The saturation field of the spin-(1, ½, ½, 1) Heisenberg orthogonal-dimer chain

Each cell n ∈ ℤ has spins aₙ, bₙ, cₙ and dₙ of lengths 1, ½, ½ and 1 (ħ = 1), and

H = H₀ − h Sᶻ_total, with H₀ = Σₙ [aₙ·bₙ + aₙ·cₙ + bₙ·dₙ + cₙ·dₙ − 1.5 (bₙ·cₙ + dₙ·aₙ₊₁)].

Bracket h_sat, the least h at which the polarized state is a ground state.

Upper bounds are rounded up.

The polarized state has ⟨H₀⟩ = 4 × 1/2 − 1.5 × 1/4 − 1.5 × 1 = 0.125 per cell. A magnon (one spin lowered by a step) of momentum k costs an eigenvalue of h + T, where the Hermitian matrix T has

T_aa = 0.5, T_bb = −1.25, T_cc = −1.25, T_dd = 0.5, T_ab = 0.5√2, T_ac = 0.5√2, T_ad = −1.5 e^(−ik), T_bc = −0.75, T_bd = 0.5√2, T_cd = 0.5√2.

With u = cos k, det(h + T) = (h − 0.5)(h³ − h² − 6h − 3u + 3). This is h(h − 3)(h + 2)(h − 0.5) at k = 0 and (h − 1)(h² − 6)(h − 0.5) at k = π. Over all k, the largest root in h occurs at k = 0. Below it a magnon lowers the energy, so h_sat ≥ h₁ = 3, where det(h + T) = −7.5(u − 1).

For each spin let ν = s − Sᶻ and β = S⁺/√(2s). Then, summing the quadratic form over sites, H = const + β†(h + T)β + V, with

V = Σₙ [ν(aₙ)ν(bₙ) + ν(aₙ)ν(cₙ) + ν(bₙ)ν(dₙ) + ν(cₙ)ν(dₙ) − 1.5 [ν(bₙ)ν(cₙ) + ν(dₙ)ν(aₙ₊₁)] + (h + 0.5) ν(aₙ)(ν(aₙ) − 1)/2 + (h + 0.5) ν(dₙ)(ν(dₙ) − 1)/2].

At h = 3, with |A|² = A†A, β†(h + T)β = Σₙ [(1/28) |2a⁺ₙ + 7b⁺ₙ − 3c⁺ₙ + 2d⁺ₙ|² + (5/14) |a⁺ₙ + 2c⁺ₙ + d⁺ₙ|² + (3/4) |d⁺ₙ − a⁺ₙ₊₁|² + (1/2) |a⁺ₙ − d⁺ₙ|²]. Magnons attract through ν(bₙ)ν(cₙ) and ν(dₙ)ν(aₙ₊₁), so h₁ might not suffice.

From above, H is the sum of the translates of

K = a₁·b₁ + a₁·c₁ + b₁·d₁ + c₁·d₁ − (3/2) (b₁·c₁ + d₁·a₂) − h[(1/2) (aᶻ₁ + aᶻ₂) + bᶻ₁ + cᶻ₁ + dᶻ₁],

whose polarized state lies below all its states with 1, 2, 3 and 4 magnons beyond h ≈ 3.570, 2.877, 2.127 and 1.683 respectively (no larger number needs more than the highest of these), so h_sat ≤ 3.570. Adding to K the best terms that cancel between translates gives 3.00001.

So 3 ≤ h_sat ≤ 3.00001, which is within 0.00001 of h₁. The upper bound comes from K with the best terms added, by a separate certificate that is not printed.

With coupling g on bₙ·cₙ + dₙ·aₙ₊₁, the cluster c₁…a₃ confirms each h₁ as h_sat to 0.00001:

g | h₁ | reached at
each of −0.375, −0.75, −2.25, −3 and −4.5 | 3 | k = 0